Local energies for the transverse-field Ising model on a hexagon

The bonds ⟨ij⟩ are 1–2, 1–6, 2–3, 3–4, 4–5, 5–6. With Pauli matrices, H = Σ J ZᵢZⱼ − Σ h Xᵢ. Enclose the lowest eigenvalue E₀ for
  (a) J = −1; h = 4
  (b) J = −2; h = 3

Bounds are rounded outwards (lower ones down, upper ones up). Percentages come from the rounded numbers as printed.

(a) No off-diagonal element is positive, so by Perron–Frobenius some ground state is nonnegative and has every symmetry. Up to the site permutations (1 2 3 4 5 6) and (1 3)(4 6), and flipping all spins, the amplitudes (with their weights) are ψ₁ on ↑↑↑↑↑↑ (2), ψ₂ on ↓↑↑↑↑↑ (12), ψ₃ on ↓↓↑↑↑↑ (12), ψ₄ on ↓↑↓↑↑↑ (12), ψ₅ on ↓↑↑↓↑↑ (6), ψ₆ on ↓↓↓↑↑↑ (6), ψ₇ on ↓↓↑↓↑↑ (12), ψ₈ on ↓↑↓↑↓↑ (2). The weight w counts the configurations that share an amplitude. H is symmetric for the squared norm Σ wψ², and ⟨H⟩ = Σ wψ(Hψ)/Σ wψ². On the amplitudes, H acts as
  (Hψ)₁ = −6ψ₁ − 24ψ₂
  (Hψ)₂ = −4ψ₁ − 2ψ₂ − 8ψ₃ − 8ψ₄ − 4ψ₅
  (Hψ)₃ = −8ψ₂ − 2ψ₃ − 8ψ₆ − 8ψ₇
  (Hψ)₄ = −8ψ₂ + 2ψ₄ − 4ψ₆ − 8ψ₇ − 4ψ₈
  (Hψ)₅ = −8ψ₂ + 2ψ₅ − 16ψ₇
  (Hψ)₆ = −16ψ₃ − 8ψ₄ − 2ψ₆
  (Hψ)₇ = −8ψ₃ − 8ψ₄ − 8ψ₅ + 2ψ₇
  (Hψ)₈ = −24ψ₄ + 6ψ₈
The row sums are −30, −26, −26, −22, −22, −26, −22, −18, so E₀ ≥ −30 (Gershgorin).

For any positive ψ, the lowest level is a weighted average of the entry-by-entry ratios Hψ/ψ, as the overlap of ψ with that nonnegative ground state shows. So the least ratio is a lower bound (Barta), while ⟨H⟩ is an upper bound. ψ = (5, 4, 4, 3, 3, 4, 3, 3) gives Hψ = (−126, −96, −96, −78, −74, −96, −74, −54), with ratios of about −25.2, −24, −24, −26, −24.67, −24, −24.67, −18. The least gives E₀ ≥ −26, and ⟨H⟩ = (−1260 − 4608 − 4608 − 2808 − 1332 − 2304 − 2664 − 324)/(50 + 192 + 192 + 108 + 54 + 96 + 108 + 18) = −9954/409 ≤ −24.3374.

ψ = (18, 14, 14, 11, 11, 14, 11, 9) gives Hψ = (−444, −344, −340, −270, −266, −340, −266, −210), with ratios of about −24.67, −24.57, −24.29, −24.55, −24.18, −24.29, −24.18, −23.33. The least gives E₀ ≥ −74/3 ≥ −24.6667, and ⟨H⟩ = (−15984 − 57792 − 57120 − 35640 − 17556 − 28560 − 35112 − 3780)/(648 + 2352 + 2352 + 1452 + 726 + 1176 + 1452 + 162) ≤ −24.3744.

Hence −24.6667 ≤ E₀ ≤ −24.3744, a gap of 1.6% of the trial energy's depth below the best unsymmetrized configuration (at −6). Numerically (uncertified) E₀ ≈ −24.3767, so the lower bound has over 99% of the slack.

(b) Now
  (Hψ)₁ = −12ψ₁ − 18ψ₂
  (Hψ)₂ = −3ψ₁ − 4ψ₂ − 6ψ₃ − 6ψ₄ − 3ψ₅
  (Hψ)₃ = −6ψ₂ − 4ψ₃ − 6ψ₆ − 6ψ₇
  (Hψ)₄ = −6ψ₂ + 4ψ₄ − 3ψ₆ − 6ψ₇ − 3ψ₈
  (Hψ)₅ = −6ψ₂ + 4ψ₅ − 12ψ₇
  (Hψ)₆ = −12ψ₃ − 6ψ₄ − 4ψ₆
  (Hψ)₇ = −6ψ₃ − 6ψ₄ − 6ψ₅ + 4ψ₇
  (Hψ)₈ = −18ψ₄ + 12ψ₈
The row sums are −30, −22, −22, −14, −14, −22, −14, −6, so E₀ ≥ −30.

ψ = (6, 3, 3, 2, 2, 3, 2, 2) gives Hψ = (−126, −66, −60, −37, −34, −60, −34, −12), with ratios −21, −22, −20, −18.5, −17, −20, −17, −6. The least gives E₀ ≥ −22, and ⟨H⟩ = (−1512 − 2376 − 2160 − 888 − 408 − 1080 − 816 − 48)/(72 + 108 + 108 + 48 + 24 + 54 + 48 + 8) = −4644/235 ≤ −19.7617.

ψ = (19, 9, 8, 5, 5, 8, 5, 3) gives Hψ = (−390, −186, −164, −97, −94, −158, −88, −54), with ratios of about −20.53, −20.67, −20.5, −19.4, −18.8, −19.75, −17.6, −18. The least gives E₀ ≥ −62/3 ≥ −20.6667, and ⟨H⟩ = (−14820 − 20088 − 15744 − 5820 − 2820 − 7584 − 5280 − 324)/(722 + 972 + 768 + 300 + 150 + 384 + 300 + 18) ≤ −20.0553.

Hence −20.6667 ≤ E₀ ≤ −20.0553, a gap of 7.6% of the trial energy's depth below the best unsymmetrized configuration (at −12). Numerically E₀ ≈ −20.1139, so the lower bound has 90% of the slack.